A parabolic quantum dot with Dresselhaus coupling in a magnetic field

An electron in the continuum plane has H = ½π² + ½r² + (1/3)(σ_xπ_x − σ_yπ_y) + ½σ_z, with π = p + 0.75(−y, x) for a field B = 1.5, Pauli matrices σ and ħ = m = e = 1. Enclose E, the lowest level with J = L_z − σ_z/2 = 3/2.

Bounds, including intermediate ones, are rounded outwards (lower ones down, upper ones up). Relative gaps and percentages come from the printed numbers.

The Fock–Darwin frequencies are Ω = √(1 + 0.5625) = 1.25 and Ω ± B/2 = 2 and 0.5. With n₊ and n₋ circular quanta, L_z = n₊ − n₋ and the energy is 1.25 + 2n₊ + ½n₋ + ½σ_z. The coupling raises n₊ while turning ↓ to ↑, with the squared element (1/3·2)²(n₊ + 1)/1.25 = (16/45)(n₊ + 1), and raises n₋ while turning ↑ to ↓, with (1/45)(n₋ + 1). The sector is a chain with energies aᵢ and bonds bᵢ from i to i + 1:
i | n₊, n₋, spin | aᵢ | bᵢ²
0 | 1, 0, ↓ | 2.75 | 32/45
1 | 2, 0, ↑ | 5.75 | 1/45
2 | 2, 1, ↓ | 5.25 | 16/15
3 | 3, 1, ↑ | 8.25 | 2/45
4 | 3, 2, ↓ | 7.75 | 64/45
5 | 4, 2, ↑ | 10.75 | 1/15

Read as a gauge field, the coupling costs 1/9, and the diamagnetic inequality gives H ≥ 1 − 1/9 − 0.5 = 7/18. Completing a square on each mode instead leaves 1.25 − 0.5 − 8/45 for ↓ and 1.25 + 0.5 − 2/45 for ↑, so H ≥ 103/180.

Cutting the chain gives upper bounds. For lower bounds, Cauchy–Schwarz trades each bond b of the tail for shifts −w and −b²/w of its two sites. If the tail then stays above ε, there are at most as many levels below ε as negative pivots dᵢ = aᵢ − ε − bᵢ²/dᵢ₊₁.

Keep 3 sites, with w alternating between 0.19 and 0.0089 from b₂ on. Site 3 becomes 8.25 − 0.0089 − (16/15)/0.19 ≥ 2.627064, and site 4 becomes 7.75 − 0.19 − (2/45)/0.0089 ≥ 2.566242. Every two sites these rise by 0.63 and 0.0031. At ε = 2.528647:
  d₂ = 2.721353 − 0.19 ≈ 2.53135
  d₁ = 3.221353 − (1/45)/2.53135 ≈ 3.2125742
  d₀ = 0.221353 − (32/45)/3.2125742 ≈ 0.00000057
With no negative pivots, E ≥ 2.528647. The plain cut at ε = 2.528688 has
  d₂ = 2.721312
  d₁ = 3.221312 − (1/45)/2.7213 ≈ 3.213146
  d₀ = 0.221312 − (32/45)/3.213146 ≈ −0.0000010
With one negative pivot, E ≤ 2.528688.

Keep 4 sites, with w alternating between 0.0089 and 0.18 from b₃ on. Site 4 becomes 7.75 − 0.18 − (2/45)/0.0089 ≥ 2.576242197, and site 5 becomes 10.75 − 0.0089 − (64/45)/0.18 ≥ 2.839865432. Every two sites these rise by 0.0031 and 0.52. At ε = 2.528648262:
  d₃ = 5.721351738 − 0.0089 ≈ 5.7124517
  d₂ = 2.721351738 − (16/15)/5.7124517 ≈ 2.53462514
  d₁ = 3.221351738 − (1/45)/2.53462514 ≈ 3.2125842789
  d₀ = 0.221351738 − (32/45)/3.2125842789 ≈ 0.00000000078
With no negative pivots, E ≥ 2.528648262. The plain cut at ε = 2.528648328 has
  d₃ = 5.721351672
  d₂ = 2.721351672 − (16/15)/5.7213517 ≈ 2.53491554
  d₁ = 3.221351672 − (1/45)/2.53491554 ≈ 3.2125852173
  d₀ = 0.221351672 − (32/45)/3.2125852173 ≈ −0.00000000057
With one negative pivot, E ≤ 2.528648328.

In exact arithmetic, with gaps relative to the oscillator energy 1.25:
sites | first w | lower | upper | relative gap | seconds
1 | 0.23 | 2.51 | 2.76 | 0.20 | 0.03
2 | 0.0089 | 2.52863 | 2.52922 | 4.7e-4 | 0.04
3 | 0.19 | 2.528647 | 2.528688 | 3.3e-5 | 0.04
4 | 0.0089 | 2.528648262 | 2.528648328 | 5.3e-8 | 0.04

The eigenstate's weights on sites 0 to 3 are about 0.9353, 0.0644, 2.2e-4 and 7.3e-6 (uncertified). They give ⟨σ_z⟩ ≈ −0.871. Second-order perturbation theory from site 0 gives 2.75 − (32/45)/3 ≈ 2.5130, which is below the best lower bound by 1.3% of 1.25.

The lowest level at six values of J:
J | without the coupling | lower | upper
3/2 | 2.75 | 2.52864 | 2.52865
1/2 | 0.75 | 0.63550 | 0.63551
−1/2 | 1.25 | 1.10211 | 1.10212
−3/2 | 1.75 | 1.57168 | 1.57169
−5/2 | 2.25 | 2.04354 | 2.04355
−7/2 | 2.75 | 2.51723 | 2.51724
Of these, J = 1/2 is the lowest. Any other J has n₊ ≥ 2 or n₋ ≥ 4, so its quanta carry at least 2. Completing squares with a share 0.3 of that energy absorbs the coupling, and leaves at least 1.25 + 0.7·2 + min(−0.5 − (8/45)/0.3, 0.5 − (2/45)/0.3) ≥ 1.557, so J = 1/2 is the ground state.